How much frustration a ferromagnet on a modulated square lattice survives, J = (−1, −0.25, −0.5, J₄)

Spins 1/2 sit on an infinite square lattice with a periodic pattern of couplings. Its 2D cell has four sites (A1, A2, B1, B2), and B2(0,1) is B2 shifted by (0,1) cells. Each cell's eight bonds form four symmetry classes:
class 1, J₁ = −1: A1–B1, A2–B2 (making dimers)
class 2, J₂ = −0.25: B1–B2(0,1), B1–B2(−1,1) (making chains)
class 3, J₃ = −0.5: A1–A2, A1–A2(−1,0) (making chains)
class 4, J₄ > 0: A1–B1(1,0), A2–B2(1,0) (making dimers)
H = Σ J Sᵢ·Sⱼ counts each bond once, with ħ = 1. Bound J₄*, the largest J₄ at which the fully polarized state is a ground state.

Bounds are rounded outwards (lower ones down, upper ones up). Gaps come from the printed bounds.

Let p₁, p₂, p₃, p₄ average the singlet projector Π = 1/4 − S·S by class. A cell's energy exceeds the polarized state's by 2p₁ + 0.5 p₂ + p₃ − 2J₄p₄. Three spins obey aΠ₁₂ + bΠ₂₃ ≥ Π₁₃/(1/a + 1/b) for a, b > 0, like conductances in series. The path A1–A2–A1(1,0)–B1(1,0) spans a class-4 bond. Sharing each ferromagnetic coupling among that path's symmetry copies gives 1 to its one class-1 bond and 1/4 to each of its two class-3 bonds. So J₄* ≥ 1/(1 + 2 × 4) = 1/9.

To test magnons of long wavelength, tilt the spins by small angles proportional to u = 0, 3, 1, 4 on A1, A2, B1, B2, growing by 6 and 0 per cell along the axes. A bond's Π is then proportional to (Δu)², and by class Σ(Δu)² is 2 × 1² = 2, 2 × 3² = 18, 2 × 3² = 18 and 2 × 7² = 98. So J₄* ≤ (2 + 0.25 × 18 + 0.5 × 18)/98 = 31/196 < 0.159.

This optimized state lies below the polarized one for J₄ over its entry, by interval arithmetic.
state | J₄* ≤
one magnon, with Bloch phases (1°, 0°) per cell | 0.158
A search for compact bound states of two, three or four magnons found none that beats one magnon.

Spread the coefficients of 2p₁ + 0.5 p₂ + p₃ − 2J₄p₄ over a cluster to make an operator W, perhaps with added terms whose weights cancel over equivalent places. If W ≥ 0, then summing its symmetry copies shows that no state lies below the polarized one, so J₄* ≥ J₄. Here is one of 12 clusters tried with tuned weights, the best trade-off of bound and simplicity in its size range:
I, A1 with its four neighbours and two further sites: A1, A2(−1,0), A2, B1, B1(1,0), A1(1,0), B2(0,1)
The table has the best J₄ at which a search by Newton's method certified each, to 0.001, with the number of free weights in brackets.
cluster | sites | equal weights | tuned weights | added pair terms | added four-site terms | gap relative to 0.158 | seconds
I | 7 | 0.126 | 0.157 (4) | 0.157 (6) | none free | 0.63% | 0.1

At J₄ = 0.15, number the sites of I from 1 to 7 and share out these weights evenly:
Π, class 1, total 2: 0.68 over 1–4; 1.32 over 5–6
Π, class 2, total 0.5: 0.25 over 4–7; 0.25 over 5–7
Π, class 3, total 1: 0.02 over 1–2; 0.49 over 1–3; 0.49 over 3–6
Π, class 4, total −0.3: −0.3 over 1–5
Interval Cholesky factorization proves W ≥ 0.0053 outside the polarized multiplet, where it vanishes, so J₄* ≥ 0.15. The table's 0.157 comes from a separate certificate at that J₄, with the weights tuned to seven decimals.

The best lower bound is the table's entry for I with tuned weights, whose certificate isn't printed. So 0.157 ≤ J₄* ≤ 0.158. The two sides are only 0.001 apart.